Thermal magnetization of the spin-½ transverse-field Ising model on the square lattice with two types of bond at T = 6

The infinite square lattice has sites A and B in each cell (x,y). With a bare letter meaning cell 0, the bonds of type 1 are the translates of A–A(0,1), A–B and A–B(−1,0); those of type 2 are the translates of B–B(0,1). Each site has Pauli matrices X, Y, Z, and H is the sum of XᵢXⱼ over bonds of type 1, −(1/2) XᵢXⱼ over bonds of type 2 and −Zᵢ over sites. Bound ⟨Z₁⟩, where spin 1 is on A, in any equilibrium state at temperature T = 6 that has all of H's symmetries.

Bounds are rounded outwards (lower ones down, upper ones up), unless marked "about". Gaps come from the printed numbers.

In equilibrium no local operator a can lower the free energy, which gives the energy–entropy balance ⟨a†[H,a]⟩/T ≥ ⟨a†a⟩ ln(⟨a†a⟩/⟨aa†⟩). The right side is convex, and so at least its tangent (1 + t)⟨a†a⟩ − c⟨aa†⟩ whenever c ≥ eᵗ.

Number the nearby sites 2 = A(0,1), 3 = A(0,−1), 4 = B, 5 = B(−1,0), 6 = A(0,2), 7 = B(0,1), 8 = B(−1,1). Then [H, X₁] = −2iY₁ and [H, Z₁] = −2iY₁X₂ − 2iY₁X₃ − 2iY₁X₄ − 2iY₁X₅, and so on. Symmetry, with complex conjugation, reduces the averages needed below to m₁ = ⟨Z₁⟩, m₂ = ⟨X₁X₂⟩ and m₃ = ⟨X₁X₄⟩. Each inequality is scaled to whole numbers.

For a lower bound:
a = X₁X₂ has ⟨a†a⟩ = 1, ⟨aa†⟩ = 1 and ⟨a†[H,a]⟩ = 4m₁, and with t = 0, c = 1 gives m₁ ≥ 0.
So m₁ ≥ 0.

For an upper bound:
a = X₂ − iY₂ has ⟨a†a⟩ = 2 + 2m₁, ⟨aa†⟩ = 2 − 2m₁ and ⟨a†[H,a]⟩ = 4 + 4m₁ − 4m₂ − 4m₃, and with t = 1, c = 11/4 gives 13 − 53m₁ − 4m₂ − 4m₃ ≥ 0.
As no m exceeds 1 in size, m₁ ≤ 21/53, about 0.396.

Imposing this for every a on k connected sites, at 12 equally spaced t up to ±0.6875, with stationarity and positive density matrices on k + 1 sites, is a semidefinite program. Gaps are relative to the last interval's midpoint, 0.162.
k | shapes of k sites | unknown averages | m₁ ≥ | m₁ ≤ | gap | time
1 | 2 | 11 | 0.075 | 0.299 | 138% | 0.1 s
2 | 3 | 60 | 0.116 | 0.211 | 59% | 0.2 s
3 | 6 | 443 | 0.129 | 0.195 | 41% | 10 s

At k = 3, the range is [−0.925, 0.925] without the balance inequalities, [0.129, 0.315] with only the negative t, [0.114, 0.195] with only the positive t, and [0.128, 0.197] with four t up to ±0.5625. Leaving out stationarity gives [0.125, 0.199]. At other temperatures, with the t spaced to suit, it is [0.039, 0.044] at T = 24, [0.074, 0.092] at T = 12, [0.196, 0.394] at T = 3 and [0.242, 0.650] at T = 3/2.